Two-electron density-matrix bounds for FSC⁺ with C–S–F at 150°, (8e, 8o)

The model geometry is Cs, with these bond lengths in Å: C–S 1.67; S–F 1.61. Angle: F–S–C 83°. From there the angle C–S–F is set to 150°. H is the Coulomb Hamiltonian of 8 electrons in the 8 natural orbitals of a ¹A′ CASSCF/def2-SVP solution, with 11 inner orbitals (9 a′, 2 a″) kept full. This finite model is defined by its integrals in double precision, and its lower bounds say nothing about the continuum.

Orbitals (Cs labels; main atomic weights):
1 (a′): σ(S–F); F 2p 47%, S 3p 25%
2 (a′): in-plane π(C–S); S 3p 61%, C 2p 35%
3 (a″): π(C–S); S 3p 62%, C 2p 35%
4 (a′): σ*(C–S, S–F); C 2s 41%, F 2p 20%, C 2p 19%
5 (a′): σ*(C–S, S–F); C 2p 37%, F 2p 21%, S 3s 17%
6 (a″): π*(C–S); C 2p 64%, S 3p 34%
7 (a′): in-plane π*(C–S); C 2p 62%, S 3p 31%
8 (a′): σ*(C–S, S–F); S 3p 30%, C 2p 22%, non-valence 33%

The determinant Φ with occupations |22220000⟩ lies at −533.9559 hartree. E is H's lowest singlet eigenvalue, in millihartree (mEh) from there, and −E will be called the correlation energy. How closely does each positivity condition bound E, and what does it forbid?

Energy bounds are rounded outwards (lower ones down, upper ones up). The gaps and percentages that follow come from the printed numbers, and are rounded down where marked ≥.

⟨H⟩ is linear in the one- and two-electron density matrices (the moments), so its minimum under conditions that every state obeys is a lower bound, here certified in interval arithmetic. The minimizing moments are called the optimum. With annihilators a, occupations n = a†a and their total N, ⟨B†B⟩ ≥ 0 for any linear combination B of monomials aa (D), a†a† (Q) or a†a (G). For aaa (T1) or a†aa (T2), the three-electron terms cancel in ⟨B†B + BB†⟩ ≥ 0. The moments are spin-invariant, and obey the sum rules ⟨X(N − 8)⟩ = ⟨XS_z⟩ = 0 for X = 1 or a†a. So the 8 electrons form 10 singlet and 18 triplet pairs, as do the 8 holes. The 616 distinct moments fill blocks of these sizes.
operators | A′ | A″
D, Q, spin 0 | 24 | 12
D, Q, spin 1 | 16 | 12
G, spin 0 | 40 | 24
G, spin 1 | 40 | 24
T1, spin 1/2 | 94 | 74
T1, spin 3/2 | 26 | 30
T2, spin 1/2 | 288 | 224
T2, spin 3/2 | 120 | 104

H couples Φ by V = 126 mEh to a function with occupations |22202000⟩ that lies Δ = 631 above it, so those two alone reach about Δ/2 − √(V² + Δ²/4) = −24. Full CI (924 ¹A′ functions) gives a state Ψ with the leading weights |22220000⟩ 0.832, |22202000⟩ 0.024, |22020200⟩ 0.023, |21120110⟩ 0.021, |22111100⟩ 0.020, |20220020⟩ 0.014 and occupations 1.964, 1.916, 1.886, 1.870, 0.129, 0.125, 0.091, 0.019. Ψ proves E ≤ −176.90 and is numerically exact, so a lower bound's gap to that is its own slack. Among cheaper upper bounds, CISD (87 functions) gives −152, CISDT (299 functions) gives −159.4 and CISDTQ (625 functions) gives −174.8.

In the ladder, Pauli caps each spin orbital at one electron. An eigenvalue is the least value of a condition's mean square over B with coefficients of norm 1, and the last column has those below −10⁻⁵ of the next two conditions, at each optimum.
conditions | E ≥ | gap | gap over −E | seconds | eigenvalues
D | −4318 | 4141.1 | 2341% | 0.2 | Q −3.0, G −12
D+Pauli | −2946 | 2769.1 | 1565% | 0.1 | Q −1.0, G −5.7
DQ | −1367 | 1190.1 | 673% | 0.1 | G −2.5, T1 −0.47
DG | −217.8 | 40.9 | 23% | 0.2 | Q −0.11, T1 −0.11
DQG | −204.9 | 28.0 | 16% | 0.3 | T1 −0.027, T2 −0.036
DQG+T1 | −189.62 | 12.72 | 7.2% | 0.6 | T2 −0.0087
DQG+T2 | −179.18 | 2.28 | 1.3% | 4.6 | T1 −0.00017
DQG+T1+T2 | −179.18 | 2.28 | 1.3% | 5.5 | –

D alone lets orbital 1 [σ(S–F)] hold 3.44 electrons, and Pauli closes 33% of the D gap.

The D+Pauli optimum violates Q, for example on orbital 4 [σ*(C–S, S–F)]. For B = a†₄↑a†₄↓, B†B = (1−n₄↑)(1−n₄↓) = 1 − n₄↑ − n₄↓ + n₄↑n₄↓ has the mean 0.039 in Ψ, but −0.733 in that optimum. In all, Q closes 57% of the D+Pauli gap. Imposing this inequality alone gives E ≥ −2932, or 0.9% of the gain from Q.

The DQ optimum violates G, for example on orbitals 2 [in-plane π(C–S)], 3 [π(C–S)], 6 [π*(C–S)] and 7 [in-plane π*(C–S)]. Take B₁ = a†₃↑a₂↑ and B₂ = a†₆↓a₇↓.
rounded mean of | Ψ | DQ
B₁†B₁ = n₂↑(1−n₃↑) = n₂↑ − n₂↑n₃↑ | 0.051 | 0.057
B₂†B₂ = (1−n₆↓)n₇↓ = n₇↓ − n₆↓n₇↓ | 0.039 | 0.012
B₁†B₂ = a†₂↑a₃↑a†₆↓a₇↓ = a†₂↑a†₆↓a₇↓a₃↑ | −0.014 | −0.205
In the last column the cross term's size exceeds the Cauchy–Schwarz limit √(0.057×0.012) = 0.026. For B = B₁ + B₂, ⟨B†B⟩ = 0.057 + 0.012 − 2×0.205 = −0.341, against 0.062 in Ψ. In all, G closes 98% of the DQ gap. Imposing this 2×2 block alone gives E ≥ −1365, or 0.2% of the gain from G. All of G on these 4 orbitals gives E ≥ −1294, or 6.3% of that gain.

The DG optimum violates Q, for example on orbitals 2 [in-plane π(C–S)], 3 [π(C–S)] and 6 [π*(C–S)]. Take B₁ = a†₆↑a†₆↓, B₂ = a†₃↑a†₃↓ and B₃ = a†₂↑a†₂↓.
rounded mean of | Ψ | DG
B₁†B₁ = (1−n₆↑)(1−n₆↓) = 1 − n₆↑ − n₆↓ + n₆↑n₆↓ | 0.913 | 0.912
B₂†B₂ = (1−n₃↑)(1−n₃↓) = 1 − n₃↑ − n₃↓ + n₃↑n₃↓ | 0.032 | 0.031
B₃†B₃ = (1−n₂↑)(1−n₂↓) = 1 − n₂↑ − n₂↓ + n₂↑n₂↓ | 0.021 | 0.025
B₁†B₂ = a₆↓a₆↑a†₃↑a†₃↓ = a†₃↑a†₃↓a₆↓a₆↑ | −0.158 | −0.185
B₁†B₃ = a₆↓a₆↑a†₂↑a†₂↓ = a†₂↑a†₂↓a₆↓a₆↑ | −0.015 | −0.013
B₂†B₃ = a₃↓a₃↑a†₂↑a†₂↓ = a†₂↑a†₂↓a₃↓a₃↑ | 0.006 | −0.037
For B = B₁ + 3B₂ + 2B₃, the last column gives ⟨B†B⟩ = 0.912 + 9×0.031 + 4×0.025 − 6×0.185 − 4×0.013 − 12×0.037 = −0.315, against 0.349 in Ψ. In all, Q closes 32% of the DG gap. Imposing this 3×3 block alone gives E ≥ −216.8, or 7.8% of the gain from Q. All of Q on these 3 orbitals gives E ≥ −216.7, or 8.5% of that gain.

The DQG optimum violates T1, for example on orbitals 1 [σ(S–F)] and 4, 5, 8 [σ*(C–S, S–F)]. Take B₁ = a₈↑a₅↑a₄↑ and B₂ = a₈↑a₅↑a₁↑ (braces are anticommutators).
rounded mean of | Ψ | DQG
{B₁†, B₁} = n₄↑n₅↑n₈↑ + (1−n₄↑)(1−n₅↑)(1−n₈↑) = 1 − n₄↑ − n₅↑ − n₈↑ + n₄↑n₅↑ + n₄↑n₈↑ + n₅↑n₈↑ | 0.0149 | 0.0123
{B₂†, B₂} = n₁↑n₅↑n₈↑ + (1−n₁↑)(1−n₅↑)(1−n₈↑) | 0.0034 | 0.0015
{B₁†, B₂} = [n₅↑n₈↑ − (1−n₅↑)(1−n₈↑)]a†₄↑a₁↑ = −(1 − n₅↑ − n₈↑)a†₄↑a₁↑ | −0.0068 | −0.0106
In the last column the cross term's size exceeds the Cauchy–Schwarz limit √(0.0123×0.0015) = 0.0043. For B = B₁ + B₂, ⟨B†B + BB†⟩ = 0.0123 + 0.0015 − 2×0.0106 = −0.0074, against 0.0047 in Ψ. In all, T1 closes 55% of the DQG gap. Imposing this 2×2 block alone gives E ≥ −203.7, or 7.9% of the gain from T1. All of T1 on these 4 orbitals gives E ≥ −203.2, or 11% of that gain.

The DQG optimum violates T2, for example on orbitals 2 [in-plane π(C–S)], 6 [π*(C–S)] and 7 [in-plane π*(C–S)]. Take B₁ = a†₆↓a₇↑a₂↓ and B₂ = a†₆↑a₇↑a₂↑.
rounded mean of | Ψ | DQG
{B₁†, B₁} = n₂↓(1−n₆↓)n₇↑ + (1−n₂↓)n₆↓(1−n₇↑) = n₆↓ − n₂↓n₆↓ + n₂↓n₇↑ − n₆↓n₇↑ | 0.018 | 0.005
{B₂†, B₂} = n₂↑(1−n₆↑)n₇↑ + (1−n₂↑)n₆↑(1−n₇↑) | 0.011 | −0.001
{B₁†, B₂} = −[n₇↑ + (1−n₇↑)]a†₂↓a†₆↑a₆↓a₂↑ = −a†₂↓a†₆↑a₆↓a₂↑ | −0.004 | −0.011
The last column's −0.001 for B₂ is already impossible, and the cross term makes it worse. For B = B₁ + B₂, ⟨B†B + BB†⟩ = 0.005 − 0.001 − 2×0.011 = −0.018, against 0.021 in Ψ. In all, T2 closes 92% of the DQG gap. Imposing this 2×2 block alone gives E ≥ −204.7, or 0.8% of the gain from T2. All of T2 on these 3 orbitals gives E ≥ −204.5, or 1.6% of that gain.

The DQG+T1 optimum violates T2, for example on orbitals 1 [σ(S–F)], 2 [in-plane π(C–S)], 3 [π(C–S)], 4 [σ*(C–S, S–F)] and 6 [π*(C–S)]. Take B₁ = a†₄↓a₄↑a₃↑, B₂ = a†₂↓a₃↑a₂↑, B₃ = a†₆↓a₆↑a₃↑ and B₄ = a†₁↓a₃↑a₁↑.
rounded mean of | Ψ | DQG+T1
{B₁†, B₁} = n₃↑n₄↑(1−n₄↓) + (1−n₃↑)(1−n₄↑)n₄↓ = n₄↓ + n₃↑n₄↑ − n₃↑n₄↓ − n₄↑n₄↓ | 0.01694 | 0.01526
{B₂†, B₂} = n₂↑(1−n₂↓)n₃↑ + (1−n₂↑)n₂↓(1−n₃↑) | 0.01469 | 0.01296
{B₃†, B₃} = n₃↑n₆↑(1−n₆↓) + (1−n₃↑)(1−n₆↑)n₆↓ | 0.01026 | 0.01187
{B₄†, B₄} = n₁↑(1−n₁↓)n₃↑ + (1−n₁↑)n₁↓(1−n₃↑) | 0.00828 | 0.00833
{B₁†, B₂} = −[n₃↑ + (1−n₃↑)]a†₂↓a†₄↑a₄↓a₂↑ = −a†₂↓a†₄↑a₄↓a₂↑ | 0.00600 | 0.00715
{B₁†, B₃} = [n₃↑ + (1−n₃↑)]a†₄↑a†₆↓a₆↑a₄↓ = a†₄↑a†₆↓a₆↑a₄↓ | 0.00306 | 0.00490
{B₁†, B₄} = −[n₃↑ + (1−n₃↑)]a†₁↓a†₄↑a₄↓a₁↑ = −a†₁↓a†₄↑a₄↓a₁↑ | 0.00581 | 0.00670
{B₂†, B₃} = −[n₃↑ + (1−n₃↑)]a†₂↑a†₆↓a₆↑a₂↓ = −a†₂↑a†₆↓a₆↑a₂↓ | −0.00364 | −0.00550
{B₂†, B₄} = [n₃↑ + (1−n₃↑)]a†₁↓a†₂↑a₂↓a₁↑ = a†₁↓a†₂↑a₂↓a₁↑ | −0.00096 | −0.00069
{B₃†, B₄} = −[n₃↑ + (1−n₃↑)]a†₁↓a†₆↑a₆↓a₁↑ = −a†₁↓a†₆↑a₆↓a₁↑ | 0.00002 | −0.00043
For B = B₁ − B₂ − B₃ − B₄, the last column gives ⟨B†B + BB†⟩ = 0.01526 + 0.01296 + 0.01187 + 0.00833 − 2×0.00715 − 2×0.00490 − 2×0.00670 − 2×0.00550 − 2×0.00069 − 2×0.00043 = −0.00232, against 0.01127 in Ψ. In all, T2 closes 82% of the DQG+T1 gap. Imposing this 4×4 block alone gives E ≥ −189.60, or 0.2% of the gain from T2. All of T2 on these 5 orbitals gives E ≥ −189.56, or 0.6% of that gain.

The optima's moments, here and above, are uncertified. In this selection, n with no arrow counts both spins, and S is an orbital's spin.
rounded mean of | Ψ | DQG+T1+T2 | DQG+T1 | DQG | DQ
n₁ | 1.964 | 1.963 | 1.959 | 1.953 | 1.385
n₂ | 1.916 | 1.910 | 1.893 | 1.889 | 1.264
n₃ | 1.886 | 1.880 | 1.862 | 1.856 | 1.267
n₄ | 1.870 | 1.865 | 1.856 | 1.844 | 1.079
n₅ | 0.129 | 0.134 | 0.160 | 0.173 | 1.049
n₆ | 0.125 | 0.130 | 0.140 | 0.143 | 0.734
n₇ | 0.091 | 0.098 | 0.108 | 0.115 | 0.728
n₈ | 0.019 | 0.020 | 0.022 | 0.027 | 0.495
a†₅↑a†₅↓a₄↓a₄↑ | −0.159 | −0.160 | −0.167 | −0.163 | −0.036
a†₆↑a†₆↓a₃↓a₃↑ | −0.158 | −0.160 | −0.169 | −0.161 | −0.277
a†₇↑a†₇↓a₂↓a₂↑ | −0.126 | −0.129 | −0.140 | −0.134 | −0.221
S₃·S₆ | −0.022 | −0.021 | −0.022 | −0.024 | −0.028
S₂·S₇ | −0.020 | −0.020 | −0.021 | −0.022 | −0.032

So −179.18 ≤ E ≤ −176.90. CISD provably holds at least 152/204.9 ≥ 74.1% of the correlation energy by DQG, and 152/179.18 ≥ 84.8% by DQG+T1+T2.